Local energies for the spin-1/2 XXZ model on a sawtooth ring of four triangles

The bonds ⟨ij⟩ are 1–2, 1–3, 1–7, 1–8, 2–3, 3–4, 3–5, 4–5, 5–6, 5–7, 6–7, 7–8. H = Σ J [Δ SᵢᶻSⱼᶻ − SᵢˣSⱼˣ − SᵢʸSⱼʸ], in the sector whose total Sᶻ is N below its maximum. Enclose the lowest eigenvalue E₀ for
  (a) N = 2; J = 4; Δ = 1
  (b) N = 2; J = 4; Δ = 0
  (c) N = 2; J = 4 on 1–3, 1–7, 3–5, 5–7 and 8 elsewhere; Δ = 1

Bounds are rounded outwards (lower ones down, upper ones up). Percentages come from the rounded numbers as printed.

(a) No off-diagonal element is positive, so by Perron–Frobenius some ground state is nonnegative and has every symmetry. Up to the site permutations (1 3 5 7)(2 4 6 8) and (1 3)(4 8)(5 7), the amplitudes (with their weights) are ψ₁ on ↓↓↑↑↑↑↑↑ (8), ψ₂ on ↓↑↓↑↑↑↑↑ (4), ψ₃ on ↓↑↑↓↑↑↑↑ (8), ψ₄ on ↓↑↑↑↓↑↑↑ (2), ψ₅ on ↑↓↑↓↑↑↑↑ (4), ψ₆ on ↑↓↑↑↑↓↑↑ (2). The weight w counts the configurations that share an amplitude. H is symmetric for the squared norm Σ wψ², and ⟨H⟩ = Σ wψ(Hψ)/Σ wψ². On the amplitudes, H acts as
  (Hψ)₁ = 2ψ₁ − 2ψ₂ − 2ψ₃ − 2ψ₅
  (Hψ)₂ = −4ψ₁ − 4ψ₃ − 4ψ₄
  (Hψ)₃ = −2ψ₁ − 2ψ₂ − 2ψ₃ − 2ψ₄ − 2ψ₅ − 2ψ₆
  (Hψ)₄ = −8ψ₂ − 8ψ₃ − 4ψ₄
  (Hψ)₅ = −4ψ₁ − 4ψ₃ + 4ψ₅
  (Hψ)₆ = −8ψ₃ + 4ψ₆
The row sums are −4, −12, −12, −20, −4, −4, so E₀ ≥ −20 (Gershgorin).

For any positive ψ, the lowest level is a weighted average of the entry-by-entry ratios Hψ/ψ, as the overlap of ψ with that nonnegative ground state shows. So the least ratio is a lower bound (Barta), while ⟨H⟩ is an upper bound. ψ = (1, 3, 2, 5, 1, 1) gives Hψ = (−10, −32, −26, −60, −8, −12), with ratios of about −10, −10.67, −13, −12, −8, −12. The least gives E₀ ≥ −13, and ⟨H⟩ = (−80 − 384 − 416 − 600 − 32 − 24)/(8 + 36 + 32 + 50 + 4 + 2) = −128/11 ≤ −11.6363.

ψ = (2, 5, 4, 9, 2, 2) gives Hψ = (−18, −60, −48, −108, −16, −24), with ratios −9, −12, −12, −12, −8, −12. The least gives E₀ ≥ −12, and ⟨H⟩ = (−288 − 1200 − 1536 − 1944 − 128 − 96)/(32 + 100 + 128 + 162 + 16 + 8) = −2596/223 ≤ −11.6412.

ψ = (13, 42, 33, 77, 12, 17) gives Hψ = (−148, −492, −388, −908, −136, −196), with ratios of about −11.38, −11.71, −11.76, −11.79, −11.33, −11.53. The least gives E₀ ≥ −908/77 ≥ −11.7923, and ⟨H⟩ = (−15392 − 82656 − 102432 − 139832 − 6528 − 6664)/(1352 + 7056 + 8712 + 11858 + 576 + 578) ≤ −11.7318.

Hence −11.7923 ≤ E₀ ≤ −11.7318, a gap of 0.78% of the trial energy's depth below the best unsymmetrized configuration (at −4). Numerically (uncertified) E₀ ≈ −11.7328, so the lower bound has 98% of the slack.

(b) Now
  (Hψ)₁ = −2ψ₁ − 2ψ₂ − 2ψ₃ − 2ψ₅
  (Hψ)₂ = −4ψ₁ − 4ψ₃ − 4ψ₄
  (Hψ)₃ = −2ψ₁ − 2ψ₂ − 2ψ₃ − 2ψ₄ − 2ψ₅ − 2ψ₆
  (Hψ)₄ = −8ψ₂ − 8ψ₃
  (Hψ)₅ = −4ψ₁ − 4ψ₃
  (Hψ)₆ = −8ψ₃
The row sums are −8, −12, −12, −16, −8, −8, so E₀ ≥ −16.

ψ = (1, 2, 2, 3, 1, 2) gives Hψ = (−12, −24, −22, −32, −12, −16), with ratios of about −12, −12, −11, −10.67, −12, −8. The least gives E₀ ≥ −12, and ⟨H⟩ = (−96 − 192 − 352 − 192 − 48 − 64)/(8 + 16 + 32 + 18 + 4 + 8) = −472/43 ≤ −10.9767.

ψ = (6, 11, 10, 15, 6, 8) gives Hψ = (−66, −124, −112, −168, −64, −80), with ratios of about −11, −11.27, −11.2, −11.2, −10.67, −10. The least gives E₀ ≥ −124/11 ≥ −11.2728, and ⟨H⟩ = (−3168 − 5456 − 8960 − 5040 − 1536 − 1280)/(288 + 484 + 800 + 450 + 144 + 128) ≤ −11.0897.

ψ = (28, 53, 47, 72, 27, 34) gives Hψ = (−310, −588, −522, −800, −300, −376), with ratios of about −11.07, −11.09, −11.11, −11.11, −11.11, −11.06. The least gives E₀ ≥ −100/9 ≥ −11.1112, and ⟨H⟩ = (−69440 − 124656 − 196272 − 115200 − 32400 − 25568)/(6272 + 11236 + 17672 + 10368 + 2916 + 2312) ≤ −11.0984.

Hence −11.1112 ≤ E₀ ≤ −11.0984, a gap of 0.12% of the trial energy's depth below the best unsymmetrized configuration (at 0). Numerically E₀ ≈ −11.0985, so the lower bound has over 99% of the slack.

(c) Now
  (Hψ)₁ = 6ψ₁ − 4ψ₂ − 2ψ₃ − 4ψ₅
  (Hψ)₂ = −8ψ₁ − 8ψ₃ − 4ψ₄
  (Hψ)₃ = −2ψ₁ − 4ψ₂ − 2ψ₃ − 4ψ₄ − 4ψ₅ − 4ψ₆
  (Hψ)₄ = −8ψ₂ − 16ψ₃ − 4ψ₄
  (Hψ)₅ = −8ψ₁ − 8ψ₃ + 4ψ₅
  (Hψ)₆ = −16ψ₃ + 4ψ₆
The row sums are −4, −20, −20, −28, −12, −12, so E₀ ≥ −28.

ψ = (1, 2, 2, 3, 1, 2) gives Hψ = (−10, −36, −38, −60, −20, −24), with ratios −10, −18, −19, −20, −20, −12. The least gives E₀ ≥ −20, and ⟨H⟩ = (−80 − 288 − 608 − 360 − 80 − 96)/(8 + 16 + 32 + 18 + 4 + 8) = −756/43 ≤ −17.5813.

ψ = (4, 12, 12, 20, 6, 9) gives Hψ = (−72, −208, −220, −368, −104, −156), with ratios of about −18, −17.33, −18.33, −18.4, −17.33, −17.33. The least gives E₀ ≥ −92/5 = −18.4, and ⟨H⟩ = (−2304 − 9984 − 21120 − 14720 − 2496 − 2808)/(128 + 576 + 1152 + 800 + 144 + 162) ≤ −18.0391.

ψ = (17, 50, 52, 88, 25, 38) gives Hψ = (−302, −904, −942, −1584, −452, −680), with ratios of about −17.76, −18.08, −18.12, −18, −18.08, −17.89. The least gives E₀ ≥ −471/26 ≥ −18.1154, and ⟨H⟩ = (−41072 − 180800 − 391872 − 278784 − 45200 − 51680)/(2312 + 10000 + 21632 + 15488 + 2500 + 2888) ≤ −18.0483.

Hence −18.1154 ≤ E₀ ≤ −18.0483, a gap of 0.48% of the trial energy's depth below the best unsymmetrized configuration (at −4). Numerically E₀ ≈ −18.0486, so the lower bound has over 99% of the slack.